Rabi model: lowest level of a sector

A doublet (σz = ±1, σ₊ = σ₋† = |↑⟩⟨↓|) couples to an untruncated oscillator a. In units of a's quantum,
H = a†a + σz + (a + a†)(σ₊ + σ₋).
Enclose the lowest energy E among the states that H connects to |0,↓⟩ (no quanta).

Bounds are rounded outwards (lower ones down, upper ones up). Gaps, misses and percentage errors come from the printed numbers.

aσ₊ annihilates |0,↓⟩, and a†σ₊ and a†σ₋ alternately generate |0,↓⟩, |1,↑⟩, |2,↓⟩, |3,↑⟩, |4,↓⟩, …. In this chain d(n) = ⟨n|H|n⟩ and β(n) = ⟨n−1|H|n⟩², counting sites from 0.
|2j,↓⟩: d(2j) = 2j − 1, β(2j) = 2j.
|2j+1,↑⟩: d(2j+1) = (2j+1) + 1 = 2j + 2, β(2j+1) = 2j+1.
Thus d = −1, 2, 1, 4, 3, 6, 5, 8, … and β = 0, 1, 2, 3, 4, 5, 6, 7, ….

For any weight q > 0, a link can lower the energy by at most qψ(n)² + (β/q)ψ(n−1)², by a completed square. So H ≥ diag R, with R(n) = d(n) − q(n) − β(n+1)/q(n+1) and q(0) = 0. The weights q(2j) = 2j and q(2j+1) = 2j+1 give
R(2j) = 2j − 1 − 2j − 1 = −2,
R(2j+1) = 2j + 2 − (2j+1) − 1 = 0.
So R = −2, 0, −2, 0, −2, … and E ≥ R(0) = −2.

Now keep sites 0 to 6 exact. For the tail, q(2j) = 0.625(2j) and q(2j+1) = 0.625(2j+1) give
R(2j) = 2j − 1 − 0.625(2j) − 1.6 = 0.75j − 2.6,
R(2j+1) = 2j + 2 − 0.625(2j+1) − 1.6 = 0.75j − 0.225.
Beyond site 6, R(n) ≥ R(8) = 0.4 ≥ x = −1.438, so there the pivots of H − x, eliminated inwards by p(n) = d(n) − x − β(n+1)/p(n+1), are at least q(n). From q(7) = 4.375, rounding down:
p(6): 6.438 − 7/4.375 → 4.838
p(5): 7.438 − 6/4.838 → 6.197
p(4): 4.438 − 5/6.197 → 3.631
p(3): 5.438 − 4/3.631 → 4.336
p(2): 2.438 − 3/4.336 → 1.746
p(1): 3.438 − 2/1.746 → 2.292
p(0): 0.438 − 1/2.292 → 0.001
All are positive, so E ≥ −1.438. The state ψ = (50, −22, 18, −7, 4, −1, 1) has Σψ² = 3375 and Σdψ² = −2500 + 968 + 324 + 196 + 48 + 6 + 5 = −953, and the links subtract 2(1100√1 + 396√2 + 126√3 + 28√4 + 4√5 + 1√6) ≥ 3891.3, so ⟨H⟩ ≤ (−953 − 3891.3)/3375 ≤ −1.435.

The coupling lowers the level by S = d(0) − E ≈ 0.437. Each row is a separate certificate, whose pivots keep more digits than the worked ones.
last site kept | lower (pivots) | upper (chain cut there) | gap/S | time
1 | −1.85 (tail) | −1.30 | 1.3 | 3 ms
2 | −1.62 | −1.39 | 0.53 | 3 ms
4 | −1.4418 | −1.4338 | 0.018 | 3 ms
6 | −1.43665 | −1.43647 | 4.1e-4 | 3 ms
8 | −1.4365466 | −1.4365442 | 5.5e-6 | 3 ms
10 | −1.436545403 | −1.436545381 | 5.0e-8 | 3 ms
(tail): set by the least R further out.

The bound −2 misses by 129% of S, of which 56% is ⟨R⟩ − R(0) and 44% the dropped squares. Uncertified, ⟨a†a⟩ ≈ 0.394 and ⟨σz⟩ ≈ −0.685.

Second-order perturbation theory about site 0 gives −1 − 1/3 ≈ −1.3333, which is too high by 24% of S. Fourth order adds (1/3²)(1/3 − 2/2) ≈ −0.0741, and the sum, −1.4074, is too high by 6.7% of S. Without the odd links (rotating-wave approximation) the lowest level is the unpaired |0,↓⟩, at −1, which is too high by 100% of S.

With the couplings scaled by λ, new round weights, and the miss and S taken from each row's upper bound:
λ | bound from the least R | E | its miss/S
0.25 | −1.0625 | [−1.0212, −1.0211] | 196%
0.5 | −1.2500 | [−1.0884, −1.0883] | 183%
1.5 | −3.250 | [−2.393, −2.392] | 62%
2 | −5.000 | [−4.068, −4.067] | 30%
3 | −10.000 | [−9.029, −9.028] | 12%